H in a slab of width 1.4 and in a magnetic field of 4: a lower bound from the local energy, built term by term

An electron moves at distance r from a nucleus of charge 1 fixed at the origin. A magnetic field of strength 4 is parallel to z. In the symmetric gauge, and with spin left out, it adds 4²/8 times the squared distance from the axis. A hard wall confines it to −0.4 ≤ z ≤ 1. E is the lowest level with angular momentum 0 about the z axis. In atomic units
  H = −∇²/2 + V, with V = 2(r² − z²) − 1/r.
A large variational calculation gives E ≈ 2.66593 (computed). The task is to prove a lower bound without a basis set.

The configurations are |z| ≤ r with −0.4 ≤ z ≤ 1. The lowest state is unique and has no nodes, so it is a function of r and z. With Δ = ∇²,
  |∇r|² = 1, |∇z|² = 1, ∇r·∇z = z/r, Δr = 2/r, Δz = 0.

The local energy of φ = exp(−S) is
  W = Hφ/φ = V + ΔS/2 − |∇S|²/2.
For any state ψ of this form, integration by parts gives ⟨ψ|H − W|ψ⟩ = ∫|∇ψ − ψ∇φ/φ|²/2 ≥ 0, so E ≥ inf W (Barta's inequality). Here S must be finite inside the region. It may have cusps, but no kink across a surface, which would add a delta function to W. W is concave in the coefficients of S, so optimizing them is a convex problem with one constraint for each configuration, and only a few constraints are active. Adding a multiple of f to S changes W at the rate Δf/2 − ∇S·∇f. It can raise the best bound by at most its coefficient times the sum of these rates, weighted by the active constraints' Lagrange multipliers. Limits are for ε → 0⁺. Where W diverges, the constraint is that its leading coefficient is not negative, and the rates are those of that coefficient. The rates use the printed coefficients. Multipliers and optimized values are only computed. The multipliers add up to 1, apart from those where W diverges, and negligible ones are left out. “Proved” means that W ≥ the bound, with its denominators cleared, was verified rigorously for all configurations by Bernstein subdivision. Proved bounds are rounded down, and the gaps and their percentages come from the bounds and E as printed.

Start with S = αr + βz + γ ln(0.4 + z) + δ ln(1 − z), for which
  W = (α − 1)/r + 2(r² − z²) − α²/2 − δ/(2(1 − z)²) − γ/(2(0.4 + z)²) − (β − δ/(1 − z) + γ/(0.4 + z))²/2 − αz(β − δ/(1 − z) + γ/(0.4 + z))/r.
With δ = −0.6, γ = −0.3, β = −0.8 and α = 1.5, E ≥ 1.01 is proved, which leaves a gap of 1.7 to the computed E.
At the optimum, the active constraints are:
  (1) r = 0.63, z = 0.63 (along +z): multiplier 0.6
  (2) r = 0.215, z = −0.215 (along −z): multiplier 0.29
  (3) r = 0.46, z = −0.12 (at 105° to +z): multiplier 0.11
Constraint (1) lies on r = z, where
  W = (α − 1)/z − δ/(2(1 − z)²) − γ/(2(0.4 + z)²) − (α + β − δ/(1 − z) + γ/(0.4 + z))²/2.

Each new term comes from a scan of simple ones, with constants sized from the variational wave function. Every candidate in turn is added, with all the coefficients roughly optimized, and one is picked by how much of the gap it closes, with a penalty for a long Δf. The other candidates shown are sampled afterwards, favouring those that gain, but leaving out any that beat it or nearly tie. Pairs of the candidates shown are tried too, though some may be skipped. A pair is kept only if it looks clearly better than those tried that include the term picked and have no tiny coefficient. The search also tries dropping a term that it added earlier, or changing any constant in it. These tries are reported only when they are adopted.

Round 1. About 70 candidates are tried for a term ηf, including these:
  f = r² − z², Δf = 4.
  f = z(r² − z²)/(2 + r)², Δf = 4z/(2 + r)² − 16rz/(2 + r)³ + 16z³/(r(2 + r)³) + 6r²z/(2 + r)⁴ − 6z³/(2 + r)⁴.
  f = z/(0.2 + r), Δf = 2z/(0.2 + r)³ − 4z/(r(0.2 + r)²).
  f = (r² − z²)/(2 + r²), Δf = 4/(2 + r²) − 14r²/(2 + r²)² + 14z²/(2 + r²)² + 8r⁴/(2 + r²)³ − 8r²z²/(2 + r²)³.
  f = z²/(0.5 + r), Δf = 2/(0.5 + r) − 6z²/(r(0.5 + r)²) + 2z²/(0.5 + r)³.
  f = z⁴/(0.2 + r), Δf = 12z²/(0.2 + r) − 10z⁴/(r(0.2 + r)²) + 2z⁴/(0.2 + r)³.
  f = z/(0.5 + r)², Δf = 6z/(0.5 + r)⁴ − 8z/(r(0.5 + r)³).
With all the coefficients optimized again:
  f | rates at (1), (2), (3) | weighted sum | best η | bound
  r² − z² | 2, 2, 0.71 | 1.9 | 0.73 | 2.03
  z(r² − z²)/(2 + r)² | 0.18, −0.088, 0.062 | 0.089 | 2.4 | 1.22
  z/(0.2 + r) | −2.4, 13, 2.9 | 2.6 | 0.22 | 1.36
  (r² − z²)/(2 + r²) | 0.83, 0.98, 0.12 | 0.80 | 1.8 | 1.88
  z²/(0.5 + r) | −2.0, −1.5, 0.55 | −1.6 | −0.90 | 1.79
  z⁴/(0.2 + r) | −0.65, 0.12, 0.11 | −0.34 | −0.43 | 1.17
  z/(0.5 + r)² | −1.4, 11, 2.1 | 2.6 | 0.23 | 1.37
Keep r² − z², so that S = αr + βz + γ ln(0.4 + z) + δ ln(1 − z) + η(r² − z²).
With η = 0.7, δ = −0.9, γ = −0.66, β = −0.4 and α = 1.1, E ≥ 2.01 is proved, which leaves a gap of 0.66.
At the optimum, the active constraints are:
  (1) r = 0.96, z = 0.29 (at 72° to +z): multiplier 0.47
  (2) r = 0.142, z = −0.142 (along −z): multiplier 0.27
  (3) r = 0.7, z = 0.7 (along +z): multiplier 0.26
Constraint (2) lies on r = −z, where
  W = (1 − α)/z + 2η − δ/(2(1 − z)²) − γ/(2(0.4 + z)²) − (α − β + δ/(1 − z) − γ/(0.4 + z))²/2.

Round 2. About 60 candidates are tried for a term ζf, including these:
  f = 1/(1 + r − z), Δf = −2/(r(1 + r − z)²) + 4/(1 + r − z)³ − 4z/(r(1 + r − z)³).
  f = z/(0.5 + r), Δf = 2z/(0.5 + r)³ − 4z/(r(0.5 + r)²).
  f = (r² − z²)/(0.2 + r), Δf = 10(2r + 5r² + 15z² + 50rz²)/(r(1 + 5r)³).
  f = z/(0.5 + r²), Δf = 8r²z/(0.5 + r²)³ − 10z/(0.5 + r²)².
  f = z/(0.2 + r²), Δf = 8r²z/(0.2 + r²)³ − 10z/(0.2 + r²)².
  f = 1/(0.3 + r + z), Δf = −2/(r(0.3 + r + z)²) + 4/(0.3 + r + z)³ + 4z/(r(0.3 + r + z)³).
With all the coefficients optimized again:
  f | rates at (1), (2), (3) | weighted sum | best ζ | bound
  1/(1 + r − z) | 0.66, 1.6, −1.4 | 0.38 | 0.13 | 2.07
  z/(0.5 + r) | −0.045, 8.3, −2.1 | 1.7 | 0.25 | 2.31
  (r² − z²)/(0.2 + r) | −1.9, 5.8, 2.2 | 1.2 | 0.20 | 2.18
  z/(0.5 + r²) | 0.12, 8.3, −2.2 | 1.7 | 0.15 | 2.23
  z/(0.2 + r²) | 0.40, 26, −1.3 | 6.9 | 0.050 | 2.33
  1/(0.3 + r + z) | 1.3, −78, 2.5 | −20 | −0.050 | 2.50
Keep 1/(0.3 + r + z), so that S = αr + βz + γ ln(0.4 + z) + δ ln(1 − z) + η(r² − z²) + ζ/(0.3 + r + z).
With ζ = −0.05, η = 0.8, δ = −1, γ = −0.96, β = −0.22 and α = 0.805, E ≥ 2.499 is proved, which leaves a gap of 0.17.
The search went further, but those steps are left out, as each gained little or was not proved.

In all, S = 0.805r − 0.22z − 0.96 ln(0.4 + z) − ln(1 − z) + 0.8(r² − z²) − 0.05/(0.3 + r + z)
gives E ≥ 2.499. The gap is 10% of the first one.